Which solvable potential comes closest to an attractive power law?

In the continuum in three dimensions, H = −∇² + V(r) (ħ = 1, mass ½), with V(r) = −1/r^(5/4). With n radial nodes, bound the levels (n = 2, ℓ = 1), (n = 0, ℓ = 4), (n = 3, ℓ = 0) and (n = 2, ℓ = 3) by pointwise comparison with solvable potentials. Errors, in brackets, are relative to the binding energy.

Bounds are rounded outwards (lower ones down, upper ones up). Errors and the gap come from the printed numbers.

Let U be V plus the centrifugal term. If U − W ≥ c everywhere, min–max puts each level above c plus W's level, and U − W ≤ c puts it below. Each c is proved in interval arithmetic, for rounded parameters. Only some of the forms tried are listed. On each side the last is the best, leaving aside any that barely improves on a simpler one. Errors are measured from the middle of the node count's interval.

For n = 2, ℓ = 1, U = −1/r^(5/4) + 2/r², and a validated node count gives −0.002401 < E < −0.002400.
- The Kratzer form, W = s(s − 1)/r² − b/r, has the level −b²/(2n + 2s)². With s = 1.26 and b = 0.398: W = 0.3276/r² − 0.398/r and U − W ≥ −0.000004, tightest at r ≈ 13 and ∞. Adding −(0.398/6.52)² ≈ −0.0037262 gives E ≥ −0.00374 (56%).
- The Eckart form, W = s(s − 1)α²/sinh²(αr) − bα coth(αr), has the level −b²/(2n + 2s)² − α²(n + s)² if b > 2α(n + s)². With α = 0.01, s = 1.63 and b = 0.5: W = 0.00010269/sinh²(0.01r) − 0.005 coth(0.01r) and U − W ≥ 0.003522, tightest at r ≈ 91. Adding −(0.5/7.26)² − 0.0363² ≈ −0.006061 gives E ≥ −0.00254 (5.8%).
- Coulomb, with s = 2 and b = 0.424: W = 2/r² − 0.424/r and U − W ≤ 0.001123, tightest at r ≈ 75. Adding −(0.424/8)² ≈ −0.002809 gives E ≤ −0.00168 (30%).
- From above, the search found no gain from moving s away from 2 in the Coulomb form.
The gap is 36%. This is how far the two best curves lie from U:
r | 12 | 63 | 91 | 120 | 160
probability inside r | 2% | 15% | 50% | 85% | 98%
Eckart, below | 0.00036 | 0.00008 | 3×10⁻⁷ | 0.00005 | 0.00021
Coulomb, above | 0.01056 | 0.00003 | 0.00002 | 0.00011 | 0.00023

For n = 0, ℓ = 4, U = −1/r^(5/4) + 20/r², and a validated node count gives −0.00083906 < E < −0.00083905.
- Eckart, with α = 0.0027, s = 4.49 and b = 0.316: W = 0.000114235029/sinh²(0.0027r) − 0.0008532 coth(0.0027r) and U − W ≥ 0.00054462, tightest at r ≈ 96. Adding −(0.316/8.98)² − 0.012123² ≈ −0.00138525 gives E ≥ −0.0008407 (0.20%).
- The oscillator form, W = s(s − 1)/r² + b²r², has the level b(4n + 2s + 1). With s = 5 and b = 0.000169: W = 20/r² + 0.000000028561r² and U − W ≤ −0.0024419, tightest at r ≈ 180. Adding 0.000169·11 ≈ 0.0018590 gives E ≤ −0.000582 (31%).
- Coulomb, with s = 5 and b = 0.365: W = 20/r² − 0.365/r and U − W ≤ 0.0005308, tightest at r ≈ 140. Adding −(0.365/10)² ≈ −0.0013323 gives E ≤ −0.000801 (4.5%).

For n = 3, ℓ = 0, U = −1/r^(5/4), and a validated node count gives −0.002956 < E < −0.002955.
- Eckart, with α = 0.022, s = 0.73 and b = 0.823: W = −0.0000953964/sinh²(0.022r) − 0.018106 coth(0.022r) and U − W ≥ 0.014912, tightest at r ≈ 0.77 and 65. Adding −(0.823/7.46)² − 0.08206² ≈ −0.018905 gives E ≥ −0.00400 (35%).
- Coulomb, with s = 1 and b = 0.424: W = −0.424/r and U − W ≤ 0.001123, tightest at r ≈ 75. Adding −(0.424/8)² ≈ −0.002809 gives E ≤ −0.00168 (43%).

For n = 2, ℓ = 3, U = −1/r^(5/4) + 12/r², and a validated node count gives −0.00054153 < E < −0.00054152.
- Eckart, with α = 0.0025, s = 3.44 and b = 0.329: W = 0.00005246/sinh²(0.0025r) − 0.0008225 coth(0.0025r) and U − W ≥ 0.00054968, tightest at r ≈ 290. Adding −(0.329/10.88)² − 0.0136² ≈ −0.00109936 gives E ≥ −0.0005497 (1.5%).
- Coulomb, with s = 4 and b = 0.324: W = 12/r² − 0.324/r and U − W ≤ 0.0002925, tightest at r ≈ 220. Adding −(0.324/12)² ≈ −0.0007290 gives E ≤ −0.000436 (19%).

By these comparisons, the step from (n = 3, ℓ = 0) up to (n = 2, ℓ = 1) is between −0.0009 and 0.0024, which leaves their order open.